Is there a bond in the 11nσ state of CH⁶⁺?

An electron in ℝ³ has H = −½Δ − 6/r_A − 1/r_B in atomic units, with A and B fixed R apart. In ξ = (r_A+r_B)/R and η = (r_B−r_A)/R, the level that becomes 11n in the united atom, 11nσ, has axial angular momentum m = 0, no node in ξ and 10 nodes in η. With its energy E(R), does W = E + 6/R have a well, or dip under its limit at infinite R?

Bounds are rounded outwards (lower ones down, upper ones up), with the well's depth rounded down and distances after "good to" up. The percentage comes from the printed numbers.

The levels 1sσ, 2pσ, … differ only in η nodes and never cross. At large R the first 10 go to A's n = 1 to 9 and B's n = 1, so 11nσ ends at −9/50 on A, with n = 10 and parabolic numbers n₁ = 0, n₂ = 9. There W ≈ −9/50 + 5/R − 45/(2R²) − 1075/(2R³) (uncertified), which repels at long range through the charges 1 and 5 of the fragments.

With E = −2p²/R², 2r_Ar_B(H−E) is the sum of X = −∂(ξ²−1)∂ + p²(ξ²−1) − 7Rξ on ξ > 1 and Y = −∂(1−η²)∂ + p²(1−η²) − 5Rη on |η| < 1. X's lowest eigenvalue α and Y's eleventh β grow with p and cancel at the level, so 11nσ lies above a trial energy exactly when α + β > 0 there. On Laguerre and Legendre series, X and Y are diagonal plus a sum of squares. Dropping the squares beyond a cut gives exact floors under α and β, and zeroing the coefficients beyond it gives ceilings.
An uncertified scan of the curve suggests three distances, and their energies the trial value W = −0.132, where p² = 3R + 0.066R²:
R = 40, p² ≈ 225.60: α ≥ −260 and β ≥ 267, so α + β ≥ 7.
R = 50, p² ≈ 315.00: α ≤ −324.8 and β ≤ 324.4, so α + β ≤ −0.4.
R = 60, p² ≈ 417.60: α ≥ −389.8 and β ≥ 390.4, so α + β ≥ 0.6.
So W is under −0.132 at 50 but above it at 40 and 60, and has a minimum between. Shorter cuts at N Laguerre and L Legendre terms show how many that takes:
N | L | W(40) ≥ | W(50) ≤ | W(60) ≥ | well? | time
2 | 14 | −0.7771 | −0.0685 | −3.8896 | undecided | 9 ms
2 | 16 | −0.5011 | −0.0845 | −1.9827 | undecided | 9 ms
2 | 18 | −0.2403 | −0.0959 | −0.8525 | undecided | 9 ms
2 | 20 | −0.1670 | −0.1089 | −0.5675 | undecided | 10 ms
2 | 23 | −0.1395 | −0.1261 | −0.2859 | undecided | 10 ms
3 | 26 | −0.1206 | −0.1331 | −0.1306 | yes | 10 ms

Closer triples narrow it. W(50) is at least 0.0015 under W(48) and 0.00067 under W(52). W(49.6) is at least 1.9×10⁻⁵ under W(49.4) and 3.8×10⁻⁵ under W(49.8). W(49.54) is at least 3.4×10⁻⁷ under W(49.52) and 3.9×10⁻⁷ under W(49.56). So a minimum lies within 0.02 of 49.54, where W ≤ −0.1333.

Here are more enclosures along 11nσ. The kinetic energy T, and W's slope, which the virial theorem gives as −(W+T)/R from unrounded values, are uncertified.
R | E | W + 9/50 | T | slope
30 | [−0.2841, −0.2840] | [0.0959, 0.0960] | 0.307 | −0.0074
40 | [−0.2704, −0.2703] | [0.0596, 0.0597] | 0.184 | −0.0016
50 | [−0.2533, −0.2532] | [0.0467, 0.0468] | 0.118 | 0.00031
62 | [−0.2269, −0.2268] | [0.0498, 0.0500] | 0.119 | 0.00018
79 | [−0.2041, −0.2040] | [0.0518, 0.0520] | 0.122 | 8.1×10⁻⁵
88.4 | [−0.1954, −0.1953] | [0.0524, 0.0526] | 0.174 | −0.00053
120 | [−0.1903, −0.1902] | [0.0397, 0.0398] | 0.178 | −0.00031

To cover the gaps between these points, note that the product RE falls as R grows, with slope −T. So a floor under E at R keeps W ≥ −0.138 inwards as far as (RE + 6)/(−0.138):
E(88.4) ≥ −0.196 gives RW ≥ −11.3264, good to 82.1.
E(82.1) ≥ −0.201 gives RW ≥ −10.5021, good to 76.2.
E(76.2) ≥ −0.2071 gives RW ≥ −9.78102, good to 70.9.
E(70.9) ≥ −0.2135 gives RW ≥ −9.13715, good to 66.3.
E(66.3) ≥ −0.22 gives RW ≥ −8.586, good to 62.3.
E(62.3) ≥ −0.2264 gives RW ≥ −8.10472, good to 58.8.
E(58.8) ≥ −0.2328 gives RW ≥ −7.68864, good to 55.8.
E(55.8) ≥ −0.239 gives RW ≥ −7.3362, good to 53.2.
E(53.2) ≥ −0.245 gives RW ≥ −7.034, good to 51.
E(51) ≥ −0.2506 gives RW ≥ −6.7806, good to 49.2.
In all, 17 steps reach 0, the shortest 1.6 long at R = 49.2. W ≥ −0.1343 takes 33 steps (0.4 s). W ≥ −0.13345 takes 59 steps (0.7 s).

So the least W for R ≤ 88.4 is in [−0.13345, −0.1333], a gap of 2.6% of the depth 0.00586 that comes next. Leaving the well outwards costs at least 0.00586 hartree, as W(88.4) ≥ −0.12744. Its bottom is at least 0.046 above −9/50, so this well is only metastable.